Beyond T2 with three-electron density matrices: formaldonitrone (H₂CNHO) with N–H3 at 1.5 Å, (8e, 7o)

The model geometry is planar Cs, with these bond lengths in Å: C–N 1.30; N–O 1.24; C–H1 1.08; C–H2 1.08; N–H3 1.03. Angles: O–N–C 129°, H1–C–N 118°, H2–C–N 118°, H3–N–C 115°. Dihedral: H1–C–N–O 0°. From there N–H3 is set to 1.5 Å, the pieces moving rigidly. H is the Coulomb Hamiltonian of 8 electrons in the 7 natural orbitals of a ¹A′ CASSCF/cc-pVDZ solution, with 8 inner orbitals (8 a′) kept full. This finite model is defined by its integrals in double precision, and its lower bounds say nothing about the continuum.

Orbitals (Cs labels; main atomic weights):
1 (a″): π(N–O); N 2p 50%, O 2p 45%
2 (a′): σ(N–O); O 2p 53%, N 2p 29%
3 (a′): σ(N–H3); N 2p 44%, H3 1s 43%
4 (a″): mixed π; C 2p 52%, O 2p 36%
5 (a″): π*(C–N, N–O); C 2p 41%, N 2p 38%
6 (a′): σ*(N–H3); H3 1s 54%, N 2p 26%
7 (a′): σ*(N–O); O 2p 38%, N 2p 33%

The determinant Φ with occupations |2222000⟩ lies at −168.7380 hartree. E is H's lowest singlet eigenvalue, in millihartree (mEh) from there, and −E will be called the correlation energy. How much of the gap that the two-electron conditions leave do the four three-electron conditions close, and which of them matter?

Energy bounds are rounded outwards (lower ones down, upper ones up). The gaps and percentages that follow come from the printed numbers, except the last sentence's shares, which are rounded to add up to 100%.

⟨H⟩ is linear in the one- and two-electron density matrices (the moments), so its minimum under conditions that every state obeys is a lower bound, here certified in interval arithmetic. The minimizing moments are called the optimum. With annihilators a, occupations n = a†a and their total N, ⟨B†B⟩ ≥ 0 for any linear combination B of monomials aa (D), a†a† (Q) or a†a (G). For aaa (T1) or a†aa (T2), the three-electron terms cancel in ⟨B†B + BB†⟩ ≥ 0. The moments are spin-invariant, and obey the sum rules ⟨X(N − 8)⟩ = ⟨XS_z⟩ = 0 for X = 1 or a†a.

Full CI (254 ¹A′ functions) gives a state Ψ with the leading weights |2222000⟩ 0.885, |2220200⟩ 0.046, |2202020⟩ 0.034, |1122101⟩ 0.0086, |2022002⟩ 0.0049, |0222200⟩ 0.0039. Ψ proves E ≤ −134.8558 and is numerically exact, so a lower bound's gap to that is its own slack. With two-electron moments alone:
conditions | E ≥ | gap | gap over −E | seconds
DQG | −145.93 | 11.0742 | 8.2% | 0.2
DQG+T1 | −139.20 | 4.3442 | 3.2% | 0.6
DQG+T1+T2 | −135.542 | 0.6862 | 0.51% | 3.1

T1 and T2 each ask only that a sum of two squares be positive. With three-electron moments as further unknowns, each square can be held positive alone: ⟨B†B⟩ ≥ 0 for B of type aaa (D3) and a†a†a† (Q3), which add up to T1, and a†aa (E3) and a†a†a (F3), which add up to T2. The sum rules, now also with X = a†a†aa, tie the 56 electron triples to the 28 pairs. The unknowns grow from 353 to 3,871, and the new conditions are matrices of these sizes, by spatial symmetry.
operators | a′ | a″
D3, Q3, spin 1/2 | 56 | 56
D3, Q3, spin 3/2 | 16 | 19
E3, F3, spin 1/2 | 172 | 171
E3, F3, spin 3/2 | 72 | 75

Each line below adds some of them to DQG+T1+T2. An eigenvalue is the least value of a condition's mean square over B with coefficients of norm 1, and the last column has those below −10⁻⁵ of the conditions left out, at the optimum found. That optimum is uncertified. Its three-electron moments do not enter ⟨H⟩ and need not be unique, so one violated inequality can sometimes be mended at no cost, even where the whole condition cannot.
added | E ≥ | gap over −E | share of the DQG+T1+T2 gap closed | seconds | eigenvalues
D3 and Q3 | −135.542 | 0.51% | 0% | 63 | E3 −0.0038, F3 −0.0039
E3 | −135.115 | 0.19% | 62% | 76 | Q3 −0.0011, F3 −0.0018
F3 | −134.9427 | 0.064% | 87% | 75 | D3 −0.00034, Q3 −0.00003, E3 −0.00054
E3 and F3 | −134.8828 | 0.020% | 96% | 92 | Q3 −0.00003
all four | −134.8799 | 0.018% | 96% | 100 | –

With D3 and Q3, the optimum violates F3, for example on orbitals 2 [σ(N–O)], 3 [σ(N–H3)], 4 [mixed π] and 7 [σ*(N–O)]. Take B₁ = a†₄↑a†₇↑a₄↓ and B₂ = a†₂↑a†₃↑a₇↓.
rounded mean of | Ψ | optimum
B₁†B₁ = (1−n₄↑)n₄↓(1−n₇↑) = n₄↓ − n₄↑n₄↓ − n₄↓n₇↑ + n₄↑n₄↓n₇↑ | 0.0020 | 0.0021
B₂†B₂ = (1−n₂↑)(1−n₃↑)n₇↓ | 0.0003 | 0.0001
B₁†B₂ = a†₄↓a₇↑a₄↑a†₂↑a†₃↑a₇↓ = a†₂↑a†₃↑a†₄↓a₇↓a₇↑a₄↑ | 0.0000 | 0.0011
In the last column the cross term's size exceeds the Cauchy–Schwarz limit √(0.0021×0.0001) = 0.0005. For B = B₁ − 2B₂, ⟨B†B⟩ = 0.0021 + 4×0.0001 − 4×0.0011 = −0.0019, against 0.0032 in Ψ. T2 lets this pass, because the optimum's ⟨BB†⟩ is about 3.8, which makes up for it. Imposing this 2×2 block alone gains next to nothing.

With E3, the optimum violates F3, for example on orbitals 1 [π(N–O)], 2 [σ(N–O)], 3 [σ(N–H3)], 4 [mixed π], 5 [π*(C–N, N–O)] and 7 [σ*(N–O)]. Take B₁ = a†₄↑a†₇↑a₅↓, B₂ = a†₁↑a†₂↑a₄↓ and B₃ = a†₄↑a†₅↑a₃↓.
rounded mean of | Ψ | optimum
B₁†B₁ = (1−n₄↑)n₅↓(1−n₇↑) = n₅↓ − n₄↑n₅↓ − n₅↓n₇↑ + n₄↑n₅↓n₇↑ | 0.04866 | 0.04876
B₂†B₂ = (1−n₁↑)(1−n₂↑)n₄↓ | 0.00174 | 0.00175
B₃†B₃ = n₃↓(1−n₄↑)(1−n₅↑) | 0.00007 | 0.00008
B₁†B₂ = a†₅↓a₇↑a₄↑a†₁↑a†₂↑a₄↓ = −a†₁↑a†₂↑a†₅↓a₇↑a₄↓a₄↑ | 0.00835 | 0.00836
B₁†B₃ = (1−n₄↑)a†₅↑a†₅↓a₇↑a₃↓ | 0.00003 | 0.00003
B₂†B₃ = a†₄↓a₂↑a₁↑a†₄↑a†₅↑a₃↓ = −a†₄↑a†₄↓a†₅↑a₃↓a₂↑a₁↑ | 0.00000 | 0.00037
For B = B₁ − 5B₂ + 7B₃, the last column gives ⟨B†B⟩ = 0.04876 + 25×0.00175 + 49×0.00008 − 10×0.00836 + 14×0.00003 − 70×0.00037 = −0.01265, against 0.01251 in Ψ. T2 lets this pass, because the optimum's ⟨BB†⟩ is about 1.5, which makes up for it. Imposing this 3×3 block alone gains next to nothing.

The optima can be compared with Ψ. In this selection, n with no arrow counts both spins, and S is an orbital's spin.
rounded mean of | Ψ | all four | DQG+T1+T2 | DQG
n₁ | 1.976 | 1.976 | 1.975 | 1.967
n₂ | 1.972 | 1.972 | 1.971 | 1.966
n₃ | 1.917 | 1.917 | 1.916 | 1.911
n₄ | 1.897 | 1.897 | 1.896 | 1.887
n₅ | 0.126 | 0.126 | 0.127 | 0.132
n₆ | 0.084 | 0.084 | 0.085 | 0.102
n₇ | 0.029 | 0.029 | 0.030 | 0.034
a†₅↑a†₅↓a₄↓a₄↑ | −0.211 | −0.211 | −0.211 | −0.219
a†₆↑a†₆↓a₃↓a₃↑ | −0.187 | −0.187 | −0.188 | −0.192
a†₇↑a†₇↓a₂↓a₂↑ | −0.074 | −0.074 | −0.075 | −0.082
S₂·S₇ | −0.009 | −0.009 | −0.008 | −0.009
S₁·S₅ | −0.008 | −0.008 | −0.008 | −0.006

So −134.8799 ≤ E ≤ −134.8558. The three-electron conditions divide the gap by about 0.6862/0.0241 = 28, for 32 times the run time. What is left is the sum of the certificate's squares in Ψ. In the one found, before rounding, F3 holds 57%, E3 holds 36% and Q3 holds 7%.